Weighted Anderson clusters for the spin-(3/2, 1, 1) Heisenberg diamond chain

Each cell n ∈ ℤ has spins aₙ, bₙ and cₙ of lengths 3/2, 1 and 1 (ħ = 1), and

H = Σₙ [aₙ·bₙ + aₙ·cₙ + bₙ·aₙ₊₁ + cₙ·aₙ₊₁ + 0.5 bₙ·cₙ].

Bound the ground-state energy per cell, e, by sharing each coupling among its copies in a finite cluster, equally and then optimally.

Gaps come from the printed, rounded bounds. A tiny safety margin can put a bound just below a level that is a round number.

If the translates of K add up to H, then e is at least K's lowest level. All bounds are verified and rounded outwards. On the consecutive sites a₁, b₁, c₁, a₂, b₂ (written a₁…b₂), equal shares give

K = (1/2) (a₁·b₁ + a₂·b₂ + b₁·c₁) + a₁·c₁ + b₁·a₂ + c₁·a₂.

The lowest sectors of K begin at −7.547 for total spin 0 (7 multiplets), −7.206 for 1 (18), −6.392 for 2 (21) and −4.686 for 3 (17). So e ≥ −7.547.

The lowest multiplet has ⟨a₁·b₁⟩ = −1.90 and ⟨a₂·b₂⟩ = −2.09. To first order, moving part of a positive coupling to a copy with a higher mean raises the level. Optimizing and rounding gives

K = a₁·b₁ + a₁·c₁ + b₁·a₂ + c₁·a₂ + 0.5 b₁·c₁.

The lowest sectors of K begin at −7.50000 for total spin 0, −7.50000 for 1, −7.5 for 2 and −5.5 for 3. So e ≥ −7.50001. These shares leave b₂ out altogether. This cluster's −7.5 in the table below was confirmed in exact arithmetic.

Matrix-product states of bond dimension χ give e ≤ −6.286 (χ = 2), −6.685 (χ = 4), −6.746 (χ = 8) and −6.750 (χ = 16 to 48). For 7 of the 12 clusters tried, picked by their results, the table has the lower bound with equal shares, that level's total spin, and the bound with optimized shares. A gap is the distance to −6.750 as a fraction of |e| ≈ 6.750.

cluster | spins | states | equal shares | total spin | gap | optimized | gap | time
a₁…a₂ | 4 | 144 | −7.5 | 1 | 11% | −7.5 | 11% | 0.01 s
b₁…c₂ | 5 | 324 | −7 | 5/2 | 3.7% | −7 | 3.7% | 0.02 s
a₁…b₂ | 5 | 432 | −7.547 | 0 | 12% | −7.5 | 11% | 0.04 s
c₁…a₃ | 5 | 432 | −7.547 | 0 | 12% | −7.5 | 11% | 0.04 s
a₁…c₂ | 6 | 1296 | −7.128 | 1 | 5.6% | −7.00001 | 3.7% | 0.05 s
b₁…b₃ | 7 | 3888 | −7.079 | 2 | 4.9% | −6.972 | 3.3% | 0.2 s
b₁…c₃ | 8 | 11664 | −6.887 | 3 | 2.0% | −6.865 | 1.7% | 0.3 s

So −6.865 ≤ e ≤ −6.750. The lower bound comes from the row b₁…c₃, whose shares are listed below. The cluster a₁…b₂, which cuts b₀·a₁, c₀·a₁ on the left and a₂·c₂, b₂·a₃, b₂·c₂ on the right, leaves an optimized gap of 0.750, which is 3.0 times the 0.250 of b₁…c₂, which cuts a₁·b₁, a₁·c₁ on the left and b₂·a₃, c₂·a₃ on the right. On a₁…c₂ optimizing gains 0.12799. With the rest kept equal, reweighting aₙ·bₙ and aₙ·cₙ alone recovers over 99.9% of the unrounded gain; bₙ·cₙ alone, under 0.1%.

On b₁…c₃, the rounded shares below, listed from left to right, prove e ≥ −6.865. At the optimum, some state of the lowest level gives all copies of a term one mean. The means are uncertified.

term | copies' means at equal shares | new shares | common mean at the optimum | trial state
aₙ·bₙ | −1.77, −1.92 | 0.58, 0.42 | −1.841 | −1.813
aₙ·cₙ | −1.77, −1.92 | 0.58, 0.42 | −1.841 | −1.813
bₙ·aₙ₊₁ | −1.92, −1.77 | 0.42, 0.58 | −1.841 | −1.813
cₙ·aₙ₊₁ | −1.92, −1.77 | 0.42, 0.58 | −1.841 | −1.813
bₙ·cₙ | 1.00, 1.00, 1.00 | 0.17, 0.16, 0.17 | 1.000 | 1.000

Periodic rings have the uncertified energies per cell −7.0000 for 2 cells (below [−6.865, −6.750]) and −6.8281 for 3 (inside).

With coupling J on bₙ·cₙ, the cluster a₁…b₂ has these rounded best shares. The upper bounds use χ ≤ 16.

J | equal-share bound | shares of aₙ·bₙ | e ≥ | e ≤
0.25 | −7.793 | 1, 0 | −7.75 | −7.000
0.75 | −7.303 | 1, 0 | −7.25 | −6.500
1 | −7.061 | 1, 0 | −7 | −6.250
1.5 | −6.591 | 1, 0 | −6.5 | −5.750